Building the Kantorovich potential of four electrons on 8 sites of a triangular lattice

A finite lattice model has four electrons, at most one per site. Along two unit vectors at 60°, the sites are A (4,0), B (5,0), C (2,1), D (3,1), E (0,2), F (1,2), G (2,2), H (1,3):

        A B
     C D
  E F G
     H

The gate-screened pair energy 200(1/r − 1/√(r² + 36)) is rounded to w = 167, 83, 68, 45, 37, 29, 27, 19 at squared distances r² = 1, 3, 4, 7, 9, 12, 13, 19. The mean occupations are ρ = A 0.35, B 0.8, C 0.6, D 0.2, E 0.45, F 0.8, G 0.25, H 0.55. A plan is a mixture of configurations (lists of occupied sites) with these means, and V is the least mean repulsion of any plan. No quantum state with these occupations has less.

The pair energies are
    B  C   D  E   F   G   H
A 167 83 167 29  45  68  37
B     45  83 19  29  45  27
C        167 83 167 167  83
D            45  83 167  68
E               167  68  83
F                   167 167
G                       167

Given any potential u on the sites, call a configuration's repulsion minus its sum of u its net energy. If c is the lowest of the 70 net energies, averaging gives V ≥ c + Σ u_i ρ_i. Start from u = 0. The lowest configuration is BDEH, so V ≥ c = 83 + 19 + 27 + 45 + 68 + 83 = 325.

If every lowest configuration has at most k electrons in a set S, but ρ(S) > k, raising u on S by δ gains δ(ρ(S) − k), until a fuller configuration ties. Each step scans many sets for an S with a large gain. It lists the configurations that are lowest, then one that ties with them soonest and its present net energy.
1. S = CDFG has ρ = 1.85 but gets 1 from BDEH. BDEF has 2 there, at 426, so δ = 101. Now u = (0, 0, 101, 101, 0, 101, 101, 0), c = 224, V ≥ 410.85.
2. S = ACF has ρ = 1.75 but gets at most 1 from BDEF, BDEH. BCDF has 2 there, at 574 − 101 − 101 − 101 = 271, so δ = 47. Now u = (47, 0, 148, 101, 0, 148, 101, 0), c = 177, V ≥ 446.1.
3. S = FGH has ρ = 1.6 but gets 1 from BCDF, BDEF. BDFH has 2 there, at 457 − 101 − 148 = 208, so δ = 31. Now u = (47, 0, 148, 101, 0, 179, 132, 31), c = 146, V ≥ 464.7.
4. S = ACEFH has ρ = 2.75 but gets 2 from BCDF, BDEF, BDFH. ACEH has 4 there, at 398 − 47 − 148 − 31 = 172, so δ = 26/2 = 13. Now u = (60, 0, 161, 101, 13, 192, 132, 44), c = 120, V ≥ 474.45.
5. S = ABEFGH has ρ = 3.2 but gets at most 3 from ACEH, BCDF, BDEF, BDFH. ABFG has 4 there, at 521 − 60 − 192 − 132 = 137, so δ = 17. Now u = (77, 17, 161, 101, 30, 209, 149, 61), c = 69, V ≥ 477.85.
6. S = EFGH has ρ = 2.05 but gets 2 from ABFG, ACEH, BDEF, BDFH. AEFG has 3 there, at 544 − 77 − 30 − 209 − 149 = 79, so δ = 10. Now u = (77, 17, 161, 101, 40, 219, 159, 71), c = 49, V ≥ 478.35.
7. S = BCEFGH has ρ = 3.45 but gets 3 from ABFG, ACEH, AEFG, BDEF, BDFH. BCEG has 4 there, at 427 − 17 − 161 − 40 − 159 = 50, so δ = 1. Now u = (77, 18, 162, 101, 41, 220, 160, 72), c = 46, V ≥ 478.8.

The lowest configurations can now be mixed into ρ, and such a plan attains the bound:
probability | configuration | repulsion | sum of u
0.4 | BCFH | 45 + 29 + 27 + 167 + 83 + 167 = 518 | 472
0.2 | BDEF | 83 + 19 + 29 + 45 + 83 + 167 = 426 | 380
0.15 | ABFG | 167 + 45 + 68 + 29 + 45 + 167 = 521 | 475
0.15 | ACEH | 83 + 29 + 37 + 83 + 83 + 83 = 398 | 352
0.05 | AEFG | 29 + 45 + 68 + 167 + 68 + 167 = 544 | 498
0.05 | BCEG | 45 + 19 + 45 + 83 + 167 + 68 = 427 | 381
Hence V = 0.4·518 + 0.2·426 + 0.15·521 + 0.15·398 + 0.05·544 + 0.05·427 = 478.8, which is 134.85 below the mean field, Σ_{i<j} w_ij ρ_i ρ_j ≈ 613.65. Relative to that 134.85, the gap was 114% initially, 24% after step 2, 3.2% after step 4 and 0.33% after step 6.

An error in the potential leaves the bound valid, at this price:
change | a lowest configuration | change in c | change in Σ u_i ρ_i | loss
u_B + 5 | ABFG | −5 | 4 | 1
u_B − 5 | ACEH | 0 | −4 | 4
u_C + 5 | ACEH | −5 | 3 | 2
u_C − 5 | ABFG | 0 | −3 | 3
u_E + 5 | ACEH | −5 | 2.25 | 2.75
u_E − 5 | ABFG | 0 | −2.25 | 2.25
u_G + 5 | ABFG | −5 | 1.25 | 3.75
u_G − 5 | ACEH | 0 | −1.25 | 1.25